Building Bazley's bound for ¹A′, ³A′ and ³A″ in LiHeH⁴⁺ (triangle with sides R and 3R/2 at 90°, R = 1.25 bohr)

Two electrons move in the continuum around fixed nuclei: H is a distance R from He and Li is 3R/2 from it, at an angle of 90°, where R = 1.25. In atomic units Ĥ = h₁ + h₂ + 1/r₁₂, with h = −∇²/2 − 1/r_H − 2/r_He − 3/r_Li. Energies omit the nuclear repulsion, 2/1.25 + 6/1.875 + 3/2.2535 ≈ 6.131. The point group is Cs, with H at (1.40, 0, 0), He at (0.47, −0.84, 0) and Li at (−0.78, 0.56, 0). In each of the sectors ¹A′ (totally symmetric), ³A′ and ³A″ (transforming like z), the levels are E₀ ≤ E₁ ≤ …, with each multiplet counted once. Which configurations carry the lower bound on E₀?

Bounds are rounded outwards (lower ones down, upper ones up). Gaps and percentages come from the printed numbers.

The states of h below −0.93 are counted by the eigenvalues above 1 of its Birman–Schwinger kernel. Expanding that in 1950 Sturmians, with a bound on the rest, shows that eigenvalue number 28 is at most 0.97, so there are only 27: 18×a′ + 9×a″. Gaussian orbitals |i⟩ approximate those, and 6×a′ + 2×a″ more, marked °, allow for correlation. Bounds on their residuals prove h ≥ Σ eᵢ|i⟩⟨i| − 0.93(1 − P), where P projects on all 35. These are the main ones used below, with their radius about the centre of charge, their mean inverse distance from each kind of centre (which shows where they sit) and their e:

orbital | √⟨r²⟩ | ⟨1/r_H⟩ | ⟨1/r_He⟩ | ⟨1/r_Li⟩ | e
1a′ | 1.08 | 0.46 | 0.56 | 2.96 | −6.036
2a′ | 1.17 | 0.88 | 1.97 | 0.64 | −4.424
3a′ | 1.56 | 1.02 | 0.82 | 0.61 | −2.852
1a″ | 1.60 | 0.52 | 0.63 | 0.75 | −2.608
4a′ | 1.5 | 0.65 | 0.86 | 0.87 | −2.454
5a′ | 2.0 | 0.62 | 0.60 | 0.72 | −2.242
6a′ | 2.1 | 0.50 | 0.46 | 0.79 | −2.159
2a″ | 2.0 | 0.53 | 0.61 | 0.60 | −1.929
7a′ | 2.5 | 0.46 | 0.63 | 0.48 | −1.844
4a″ | 3.2 | 0.34 | 0.38 | 0.41 | −1.385
10a′ | 3.1 | 0.45 | 0.47 | 0.46 | −1.327
13a′ | 3.7 | 0.30 | 0.34 | 0.40 | −1.194
7a″ | 4.0 | 0.31 | 0.34 | 0.34 | −1.077
10a″° | 2.4 | 0.52 | 0.81 | 0.73 | −0.693
20a′° | 2.5 | 0.56 | 0.81 | 1.17 | −0.596
11a″° | 2.4 | 0.46 | 0.66 | 1.11 | −0.314
24a′° | 2.4 | 0.46 | 0.57 | 2.19 | −0.205

Without repulsion a configuration has its bare energy, the sum of its e. A state with an electron outside P is only known to lie above −6.036 − 0.93 = −6.966, a ceiling on every bound from these orbitals. Bazley's projection restores part of the repulsion: by Cauchy–Schwarz, 1/r₁₂ is at least the operator that is (Q r₁₂ Q)⁻¹ on a set Q of configurations and 0 elsewhere, so that replacement lowers every level. A bound is set either by an eigenvalue of the matrix inside Q or by something left outside. Q starts from the lowest configuration. Each later step adds the lowest one outside if that holds the bound down, and otherwise the one that gains most at that step. The first few give a certificate: with their bare energies D on a diagonal and a rounded matrix M ≥ Q r₁₂ Q, completing squares in D + M⁻¹ − x leaves as many negative ones as there are eigenvalues below x. That is done with the exact M⁻¹ and shown rounded, without terms under 0.0005, and rounding M and x can leave it a little below the table's row for the same configurations. The conclusions use each table's last row, and not these short certificates.

¹A′ has 24·25/2 (a′⊗a′) + 11·12/2 (a″⊗a″) = 366 configurations. From above, 256 correlated Gaussians give −10.4374, which leaves 1.6346 to recover from bare (1a′)².

added to Q | its bare energy | bound set by | E₀ ≥ | recovered
(1a′)² | −6.036 − 6.036 = −12.072 | Q's matrix | −10.739 | 81.5%
1a′ 6a′ | −6.036 − 2.159 = −8.195 | Q's matrix | −10.722 | 82.6%
1a′ 24a′° | −6.036 − 0.205 = −6.241 | Q's matrix | −10.704 | 83.7%
1a′ 2a′ | −6.036 − 4.424 = −10.460 | Q's matrix | −10.694 | 84.3%
1a′ 5a′ | −6.036 − 2.242 = −8.278 | Q's matrix | −10.686 | 84.8%
1a′ 4a′ | −6.036 − 2.454 = −8.490 | Q's matrix | −10.677 | 85.3%
1a′ 13a′ | −6.036 − 1.194 = −7.230 | Q's matrix | −10.669 | 85.8%
all 366 |  | Q's matrix | −10.560 | 92.5%

For the first three, with x = −10.706:

rows of M | rows of M⁻¹, to four decimals | diagonal of D + M⁻¹ − x
0.751  −0.147  −0.121 | 1.3744  0.1244  0.1147 | 0.0084
−0.147  1.799  −0.190 | 0.1244  0.5739  0.0749 | 3.0849
−0.121  −0.190  1.656 | 0.1147  0.0749  0.6208 | 5.0858

The quadratic form is about 5.086(v₃ + 0.023v₁ + 0.015v₂)² + 3.084(v₂ + 0.040v₁)² + 0.0009v₁². Outside Q nothing is below 1a′ 2a′ at −10.460, so E₀ ≥ −10.706, against the table's −10.704.

³A′ has 24·23/2 (a′⊗a′) + 11·10/2 (a″⊗a″) = 331 configurations. From above, 256 correlated Gaussians give −9.8975, which leaves 0.5625 to recover from bare 1a′ 2a′.

added to Q | its bare energy | bound set by | E₀ ≥ | recovered
1a′ 2a′ | −6.036 − 4.424 = −10.460 | Q's matrix | −9.941 | 92.3%
1a′ 4a′ | −6.036 − 2.454 = −8.490 | Q's matrix | −9.930 | 94.2%
2a′ 4a′ | −4.424 − 2.454 = −6.878 | Q's matrix | −9.926 | 94.9%
2a′ 6a′ | −4.424 − 2.159 = −6.583 | Q's matrix | −9.924 | 95.3%
1a′ 7a′ | −6.036 − 1.844 = −7.880 | Q's matrix | −9.922 | 95.6%
2a′ 20a′° | −4.424 − 0.596 = −5.020 | Q's matrix | −9.921 | 95.8%
2a′ 10a′ | −4.424 − 1.327 = −5.751 | Q's matrix | −9.919 | 96.2%
all 331 |  | Q's matrix | −9.906 | 98.5%

For the first three, with x = −9.927:

rows of M | rows of M⁻¹, to four decimals | diagonal of D + M⁻¹ − x
1.924  −0.304  −0.194 | 0.5392  0.0887  0.0542 | 0.0062
−0.304  1.807  0.068 | 0.0887  0.5688  −0.0118 | 2.0058
−0.194  0.068  1.820 | 0.0542  −0.0118  0.5557 | 3.6047

The quadratic form is about 3.605(v₃ + 0.015v₁ − 0.003v₂)² + 2.006(v₂ + 0.044v₁)² + 0.0015v₁². Outside Q nothing is below 1a′ 3a′ at −8.888, so E₀ ≥ −9.927, against the table's −9.926.

³A″ has 24·11 (a′⊗a″) = 264 configurations. From above, 256 correlated Gaussians give −8.0151, which leaves 0.6289 to recover from bare 1a′ 1a″.

added to Q | its bare energy | bound set by | E₀ ≥ | recovered
1a′ 1a″ | −6.036 − 2.608 = −8.644 | Q's matrix | −8.070 | 91.3%
1a′ 4a″ | −6.036 − 1.385 = −7.421 | Q's matrix | −8.060 | 92.9%
1a′ 10a″° | −6.036 − 0.693 = −6.729 | Q's matrix | −8.055 | 93.7%
1a′ 2a″ | −6.036 − 1.929 = −7.965 | Q's matrix | −8.052 | 94.1%
1a″ 6a′ | −2.608 − 2.159 = −4.767 | Q's matrix | −8.049 | 94.6%
1a′ 11a″° | −6.036 − 0.314 = −6.350 | Q's matrix | −8.048 | 94.8%
1a′ 7a″ | −6.036 − 1.077 = −7.113 | Q's matrix | −8.046 | 95.1%
all 264 |  | Q's matrix | −8.029 | 97.8%

For the first three, with x = −8.056:

rows of M | rows of M⁻¹, to four decimals | diagonal of D + M⁻¹ − x
1.743  −0.374  −0.164 | 0.5989  0.0871  0.0687 | 0.0109
−0.374  3.116  −0.692 | 0.0871  0.3565  0.1131 | 0.9915
−0.164  −0.692  2.307 | 0.0687  0.1131  0.4723 | 1.7993

The quadratic form is about 1.799(v₃ + 0.038v₁ + 0.063v₂)² + 0.984(v₂ + 0.084v₁)² + 0.0013v₁². Outside Q nothing is below 1a′ 2a″ at −7.965, so E₀ ≥ −8.056, against the table's −8.055.

Taking out of the full Q every configuration with an orbital of one symmetry lowers the bounds by:

orbitals | ¹A′ | ³A′ | ³A″
a′ | 1.512 (to bare (1a′)²) | 0.554 (to bare 1a′ 2a′) | 0.615 (to bare 1a′ 1a″)
a″ | 0.016 | 0.001 | 0.615 (to bare 1a′ 1a″)

The full bounds took 30 s. In the vector that attains each (uncertified), the slack comes from the projected repulsion and from replacing h by e. Those two parts reach from the unrounded bound up to that vector's own true energy, and so need not add up to the gap to the Gaussians' upper bound. That gap is also given relative to the ionization energy (the ion's ground energy, from a separate trial function, less this level's upper bound: −6.033 + 10.437 = 4.404 for ¹A′, −6.033 + 9.897 = 3.864 for ³A′, −6.033 + 8.015 = 1.982 for ³A″).

sector | leading weights | true − projected repulsion | ⟨h₁ + h₂⟩ − bare | gap
¹A′ | (1a′)² 0.928, 1a′ 2a′ 0.059, 1a′ 6a′ 0.0033 | 1.4928 − 1.3612 = 0.1316 | 0.0134 | 0.1226 (2.8%)
³A′ | 1a′ 2a′ 0.996, 1a′ 4a′ 0.0024, 2a′ 4a′ 0.00029 | 0.5487 − 0.5451 = 0.0036 | 0.0053 | 0.0085 (0.22%)
³A″ | 1a′ 1a″ 0.945, 1a′ 2a″ 0.042, 1a′ 4a″ 0.0087 | 0.5784 − 0.5682 = 0.0102 | 0.0072 | 0.0139 (0.70%)